Proving Temple's hypothesis for ¹Σg⁺, ³Σu⁺ and ¹Σu⁺ in N₂¹²⁺ at R = 1.5 bohr

Two electrons move in the continuum around fixed nuclei: N(1) and N(2) are a distance R apart, where R = 1.5. In atomic units Ĥ = h₁ + h₂ + 1/r₁₂, with h = −∇²/2 − 7/r_N(1) − 7/r_N(2). Energies omit the nuclear repulsion, 49/1.5 ≈ 32.667. The point group is D∞h, of whose rotations about the z axis only multiples of 45° are used to sort the states. In each of the sectors ¹Σg⁺ (totally symmetric), ³Σu⁺ (transforming like z) and ¹Σu⁺, the levels are E₀ ≤ E₁ ≤ …, with each multiplet counted once. How much repulsion must a bound on E₁ keep for Temple's inequality to bound E₀?

Bounds are rounded outwards (lower ones and ρ down, upper ones up). Gaps and widths come from the printed numbers, and the gaps are rounded up.

For a normalized ψ of K symmetrized correlated Gaussians, λ = ⟨Ĥ⟩ is an upper bound and r = (Ĥ − λ)ψ is the residual. If λ < ρ ≤ E₁, then (Ĥ − E₀)(Ĥ − ρ) ≥ 0, which gives Temple's E₀ ≥ λ − ‖r‖²/(ρ − λ). Even with half its kinetic energy, h is certified to stay above −65. So with T the electrons' kinetic energy and any s > 0, Ĥ + c ≥ (T + s)/2 for c = 130 + s/2. Dividing the product by Ĥ + c discounts the residual's short wavelengths, and gives the weighted bound E₀ ≥ λ − μ(ρ + c)/(ρ − λ) for a certified μ ≥ 2⟨r|(T + s)⁻¹|r⟩. Both norms are rounded up far enough to cover the rounding of λ.

The states of h below −6.7 are counted by the eigenvalues above 1 of its Birman–Schwinger kernel. Expanding that in 1300 Sturmians, with a bound on the rest, shows that eigenvalue number 16 is at most 0.957, so there are only 15: 4×σg + 3×σu + 2×πu + πg + δg. Gaussian orbitals |i⟩ approximate those, and πu + πg + 2×σu + 2×σg more, marked °, allow for correlation. Bounds on their residuals prove h ≥ Σ eᵢ|i⟩⟨i| − 6.7(1 − P), where P projects on all 23. These are the main ones used below, with their radius about the centre of charge and their e:

orbital | √⟨r²⟩ | e
1σg | 0.784 | −29.190
1σu | 0.785 | −29.169
2σg | 0.643 | −13.070
3σg | 1.3 | −9.868
3σu | 0.87 | −9.190
4σg | 1.4 | −6.985
4σu° | 1.1 | −3.610
5σu° | 1.1 | −2.893
6σg° | 0.88 | −0.856

Without repulsion a configuration has its bare energy, the sum of its e. A state with an electron outside P is only known to lie above −29.190 − 6.7 = −35.890, a ceiling on every bound from these orbitals. Bazley's projection restores part of the repulsion: by Cauchy–Schwarz, 1/r₁₂ is at least the operator that is (Q r₁₂ Q)⁻¹ on a set Q of configurations and 0 elsewhere, so that replacement lowers every level. A bound is set either by an eigenvalue of the matrix inside Q or by something left outside. Q starts from the lowest two configurations. Each later step adds the lowest one outside if that holds the bound down, and otherwise the one that gains most at that step. The first few give a certificate: with their bare energies D on a diagonal and a rounded matrix M ≥ Q r₁₂ Q, completing squares in D + M⁻¹ − x leaves as many negative ones as there are eigenvalues below x. That is done with the exact M⁻¹ and shown rounded, without terms under 0.0005, and rounding M and x can leave it a little below the table's row for the same configurations. The conclusions use each table's last row, and not these short certificates. Each table also shows how far below λ the two bounds on E₀ fall with that ρ, rounded up.

¹Σg⁺ has 6·7/2 (σg⊗σg) + 5·6/2 (σu⊗σu) + 3·4/2 (πu⊗πu) + 2·3/2 (πg⊗πg) + 1·2/2 (δg⊗δg) = 46 configurations. With K = 64 (3.1 s), λ = −57.680870, ‖r‖² = 17.5, s = 20, c = 140 and μ = 8.44×10⁻⁶.

added to Q | its bare energy | ρ set by | ρ | ρ − λ | Temple gap | weighted gap
nothing |  | (1σu)² | −58.34 | −0.659130 | no bound | no bound
(1σg)² | −29.190 − 29.190 = −58.380 | Q's matrix | −57.29 | 0.390870 | 44.8 | 0.001786
(1σu)² | −29.169 − 29.169 = −58.338 | Q's matrix | −55.17 | 2.510870 | 6.97 | 0.000286
1σu 5σu° | −29.169 − 2.893 = −32.062 | Q's matrix | −55.14 | 2.540870 | 6.89 | 0.000282
1σg 6σg° | −29.190 − 0.856 = −30.046 | Q's matrix | −55.08 | 2.600870 | 6.73 | 0.000276
1σu 3σu | −29.169 − 9.190 = −38.359 | Q's matrix | −55.03 | 2.650870 | 6.61 | 0.000271
1σg 2σg | −29.190 − 13.070 = −42.260 | Q's matrix | −54.95 | 2.730870 | 6.41 | 0.000263
all 46 |  | Q's matrix | −54.62 | 3.060870 | 5.72 | 0.000236

In this order it takes one configuration to lift ρ above λ. For the first three, with x = −55.145:

rows of M | rows of M⁻¹, to four decimals | diagonal of D + M⁻¹ − x
0.915  −0.601  −0.029 | 1.9360  1.2782  0.1113 | −1.2990
−0.601  0.915  −0.054 | 1.2782  1.9399  0.1261 | −1.2531
−0.029  −0.054  1.125 | 0.1113  0.1261  0.8978 | 23.9808

The quadratic form is about 23.981(v₃ + 0.005v₁ + 0.005v₂)² − 1.300(v₁ − 0.983v₂)² + 0.0022v₂². Outside Q nothing is below 1σg 2σg at −42.260, so E₁ ≥ −55.145, against the table's −55.14.

³Σu⁺ has 6·5 (σg⊗σu) + 3·2 (πu⊗πg) = 36 configurations. With K = 64 (3.2 s), λ = −57.6807067, ‖r‖² = 14.7, s = 50, c = 155 and μ = 3.65×10⁻⁶.

added to Q | its bare energy | ρ set by | ρ | ρ − λ | Temple gap | weighted gap
nothing |  | 1σu 2σg | −42.24 | 15.4407067 | 0.953 | 0.0000267
1σg 1σu | −29.190 − 29.169 = −58.359 | 1σu 2σg | −42.24 | 15.4407067 | 0.953 | 0.0000267
1σu 2σg | −29.169 − 13.070 = −42.239 | Q's matrix | −41.19 | 16.4907067 | 0.892 | 0.0000252
1σg 3σu | −29.190 − 9.190 = −38.380 | Q's matrix | −41.13 | 16.5507067 | 0.889 | 0.0000252
1σu 4σg | −29.169 − 6.985 = −36.154 | Q's matrix | −41.12 | 16.5607067 | 0.888 | 0.0000251
1σg 4σu° | −29.190 − 3.610 = −32.800 | Q's matrix | −41.12 | 16.5607067 | 0.888 | 0.0000251
1σu 6σg° | −29.169 − 0.856 = −30.025 | Q's matrix | −41.11 | 16.5707067 | 0.888 | 0.0000251
all 36 |  | Q's matrix | −41.07 | 16.6107067 | 0.885 | 0.0000251

Dropping the repulsion already gives ρ > λ. For the first three, with x = −41.129:

rows of M | rows of M⁻¹, to four decimals | diagonal of D + M⁻¹ − x
1.516  −0.083  0.081 | 0.6642  0.0465  −0.0385 | −16.5658
−0.083  0.957  −0.276 | 0.0465  1.1328  0.2906 | 0.0228
0.081  −0.276  1.063 | −0.0385  0.2906  1.0191 | 3.7681

The quadratic form is about −16.566(v₁ − 0.003v₂ + 0.002v₃)² + 3.768(v₃ + 0.077v₂)² + 0.0005v₂². Outside Q nothing is below 1σu 3σg at −39.037, so E₁ ≥ −41.129.

¹Σu⁺ has 6·5 (σg⊗σu) + 3·2 (πu⊗πg) = 36 configurations. With K = 128 (7.7 s), λ = −54.1390560, ‖r‖² = 11.6, s = 50, c = 155 and μ = 2.41×10⁻⁶.

added to Q | its bare energy | ρ set by | ρ | ρ − λ | Temple gap | weighted gap
nothing |  | 1σu 2σg | −42.24 | 11.8990560 | 0.975 | 0.0000229
1σg 1σu | −29.190 − 29.169 = −58.359 | 1σu 2σg | −42.24 | 11.8990560 | 0.975 | 0.0000229
1σu 2σg | −29.169 − 13.070 = −42.239 | Q's matrix | −41.16 | 12.9790560 | 0.894 | 0.0000212
1σg 3σu | −29.190 − 9.190 = −38.380 | Q's matrix | −41.08 | 13.0590560 | 0.889 | 0.0000211
1σu 4σg | −29.169 − 6.985 = −36.154 | Q's matrix | −41.07 | 13.0690560 | 0.888 | 0.0000211
1σg 4σu° | −29.190 − 3.610 = −32.800 | Q's matrix | −41.06 | 13.0790560 | 0.887 | 0.0000210
1σu 6σg° | −29.169 − 0.856 = −30.025 | Q's matrix | −41.04 | 13.0990560 | 0.886 | 0.0000210
all 36 |  | Q's matrix | −40.99 | 13.1490560 | 0.883 | 0.0000209

Dropping the repulsion already gives ρ > λ. For the first three, with x = −41.079:

rows of M | rows of M⁻¹, to four decimals | diagonal of D + M⁻¹ − x
0.314  −0.052  −0.043 | 3.2530  0.2441  0.2033 | −14.0270
−0.052  0.937  −0.293 | 0.2441  1.1887  0.3450 | 0.0287
−0.043  −0.293  1.040 | 0.2033  0.3450  1.0671 | 3.7661

The quadratic form is about −14.027(v₁ − 0.017v₂ − 0.014v₃)² + 3.769(v₃ + 0.092v₂)² + 0.0007v₂². Outside Q nothing is below 1σu 3σg at −39.037, so E₁ ≥ −41.079.

Below, E₀ is enclosed by λ and the smallest gap. Separate Ritz calculations bound E₁ from above. The width of E₀'s enclosure is given relative to the ionization energy (the ion's ground energy, from a separate trial function, less this level's upper bound: −29.187 + 57.680 = 28.493 for ¹Σg⁺, −29.187 + 57.680 = 28.493 for ³Σu⁺, −29.187 + 54.139 = 24.952 for ¹Σu⁺).

sector | leading configurations of E₀ → E₁ (uncertified) | E₀ | width | E₁ | E₁ − E₀
¹Σg⁺ | (1σg)² (50%) → (1σu)² (50%) | [−57.681106, −57.680870] | 0.00083% | [−54.62, −54.118] | [3.060, 3.564]
³Σu⁺ | 1σg 1σu (over 99%) → 1σu 2σg (98%) | [−57.6807318, −57.6807067] | 0.000088% | [−41.07, −41.041] | [16.610, 16.640]
¹Σu⁺ | 1σg 1σu (over 99%) → 1σu 2σg (97%) | [−54.1390769, −54.1390560] | 0.000084% | [−40.99, −40.932] | [13.149, 13.208]

The second Ritz value of ψ's Gaussians, −54.080 in ¹Σg⁺, −40.509 in ³Σu⁺ and −40.769 in ¹Σu⁺, is above E₁ and would be a false ρ. The lowest triplet is ³Σu⁺, as the same methods give ³Σg⁺ ≥ −41.093, ³Πu ≥ −39.403, ³Πg ≥ −39.381 and at least −35.890 in every other sector.